Closed-form bounds for a C₂₃H₁₇ radical with four hexagons in the Hubbard model

The molecule is C₂₃H₁₇, with the SMILES [CH2]c1ccccc1C=Cc1cc2ccccc2c2ccccc12. Its 23 carbons, numbered in that order, have one π orbital each, and the 26 bonds are 1–2–…–23, 2–7, 10–23, 12–17 and 18–23. The Hamiltonian is H = −t Σ hᵢⱼ + U Σ nᵢ↑nᵢ↓, where hᵢⱼ = Σσ (c†ᵢσ cⱼσ + h.c.) hops along a bond. Here t = 1 and U = 1, so energies are in units of t.

We bracket E₀, the lowest energy of this finite lattice model with 23 π electrons, from the bond graph and its spectrum. Working figures are rounded, while bounds come from interval arithmetic.

Bounds are rounded outwards (lower ones down, upper ones up), and working figures to the nearest. Gaps and percentages come from the printed bounds.

The graph is bipartite, with the 12 atoms 1, 3, 5, 7, 9, 11, 13, 15, 17, 19, 21 and 23 on one sublattice and 11 on the other, so by Lieb's theorem the ground state has spin 1/2. Its adjacency matrix A has one zero eigenvalue, and the others are ±x, where y = x² solves y¹¹ − 26y¹⁰ + 289y⁹ − … − 231 = 0. So x = 2.4789, 2.2280, 1.9635, 1.7470, 1.3628, 1.3044, 1.2388, 1.1526, 0.8711, 0.7574 and 0.4790. Dropping the repulsion gives E₀ ≥ −2Σx ≥ −31.168.

Langer and Mattis's bound splits H − 5.75 by spin, into two copies of Tσ + 0.25Σsᵢ(nᵢσ − ½), where Tσ is one spin's hopping and sᵢ = 2nᵢ,−σ − 1 = ±1 is conserved. With s the diagonal matrix of those signs, each is at least −½tr√(A² + 0.0625 − 0.25(As + sA)). Changing sign on one sublattice reverses only the last term, so by concavity it can be dropped:
E₀ ≥ 5.75 − tr√(A² + 0.0625) ≈ 5.75 − 2(2.4915 + 2.2420 + 1.9794 + 1.7648 + 1.3855 + 1.3281 + 1.2638 + 1.1794 + 0.9063 + 0.7976 + 0.5403) − 0.25 = −26.2574, and the certified bound is E₀ ≥ −26.258.

Counting closed walks avoids the eigenvalues. From tr A² = 52, Jensen's inequality gives E₀ ≥ 5.75 − 23√(52/23 + 0.0625) ≥ −29.308. The graph has 26 bonds, 36 two-bond paths, 50 three-bond paths, seven three-armed stars and four 6-cycles, so tr A⁴ = 2×26 + 4×36 = 196 and tr A⁶ = 2×26 + 12×36 + 6×50 + 12×7 + 12×4 = 916. The Gauss rule with these moments of y = x² has nodes at the roots of 451y² − 2719y + 2304, 1.020 and 5.009, with weights 15.845 and 7.155. It can only overestimate √(y + 0.0625), whose fourth derivative is negative, so E₀ ≥ −26.849, which recovers 81% of the 3.050 that Jensen lost.

For upper bounds, let the two spins fill the negative levels of −A with opposite staggered potentials ±Δ. At Δ = 0.05, with ω = √(x² + Δ²), each eigenvalue ±x contributes −x²/ω to the hopping energy and Δ/ω to the total staggered moment.

x | eigenvalues | ω | x²/ω | Δ/ω
2.4789 | 2 | 2.4794 | 2.4784 | 0.0202
2.2280 | 2 | 2.2286 | 2.2274 | 0.0224
1.9635 | 2 | 1.9641 | 1.9629 | 0.0255
1.7470 | 2 | 1.7477 | 1.7463 | 0.0286
1.3628 | 2 | 1.3637 | 1.3619 | 0.0367
1.3044 | 2 | 1.3054 | 1.3034 | 0.0383
1.2388 | 2 | 1.2398 | 1.2378 | 0.0403
1.1526 | 2 | 1.1537 | 1.1515 | 0.0433
0.8711 | 2 | 0.8725 | 0.8697 | 0.0573
0.7574 | 2 | 0.7590 | 0.7558 | 0.0659
0.4790 | 2 | 0.4816 | 0.4764 | 0.1038
0.0000 | 1 | 0.0500 | 0.0000 | 1.0000

The hopping energy is −31.1430, and the moment per atom is m = 0.08542. Each atom's double occupancy is (1 − mᵢ²)/4, and uneven moments only lower the total, so this spin-density wave's repulsion is at most 5.75(1 − m²) ≈ 5.7080, and E₀ ≤ −25.435. A self-consistent unrestricted determinant reaches −25.497, with |n↑ − n↓| = 0.58 (1), 0.15 (3), 0.13 (5), 0.12 (7, 9), 0.07 (2, 11), 0.05 (4, 8), 0.04 (6), 0.02 (10, 13, 15, 17), 0.01 (12, 14, 16, 19, 21, 22, 23) and 0.004 (18, 20) on the atoms in brackets.

A product of singlets puts the six-electron ground state on the hexagons {2, 3, 4, 5, 6, 7}, {12, 13, 14, 15, 16, 17} and {18, 19, 20, 21, 22, 23} (at most −6.6011 each) and the two-electron one on 8–9 and 10–11 (0.5 − √4.25 = −1.5616 each), and leaves one electron on atom 1. The other six bonds average to zero, so E₀ ≤ −22.926.

With the unrestricted determinant, −26.258 ≤ E₀ ≤ −25.497, a gap of 3.0% of that state's binding energy from separate atoms. Redoing the closed-form constructions at other U gives:

U | E₀ ≥ | ≤ spin-density wave | ≤ product of singlets | gap to the best of these
0.5 | −28.568 | −28.297 | −25.356 | 0.96%
2 | −22.402 | −19.788 | −18.700 | 13%
4 | −16.947 | −11.958 | −12.662 | 34%
8 | −10.966 | −6.353 | −7.088 | 55%
16 | −6.164 | −3.230 | −3.673 | 68%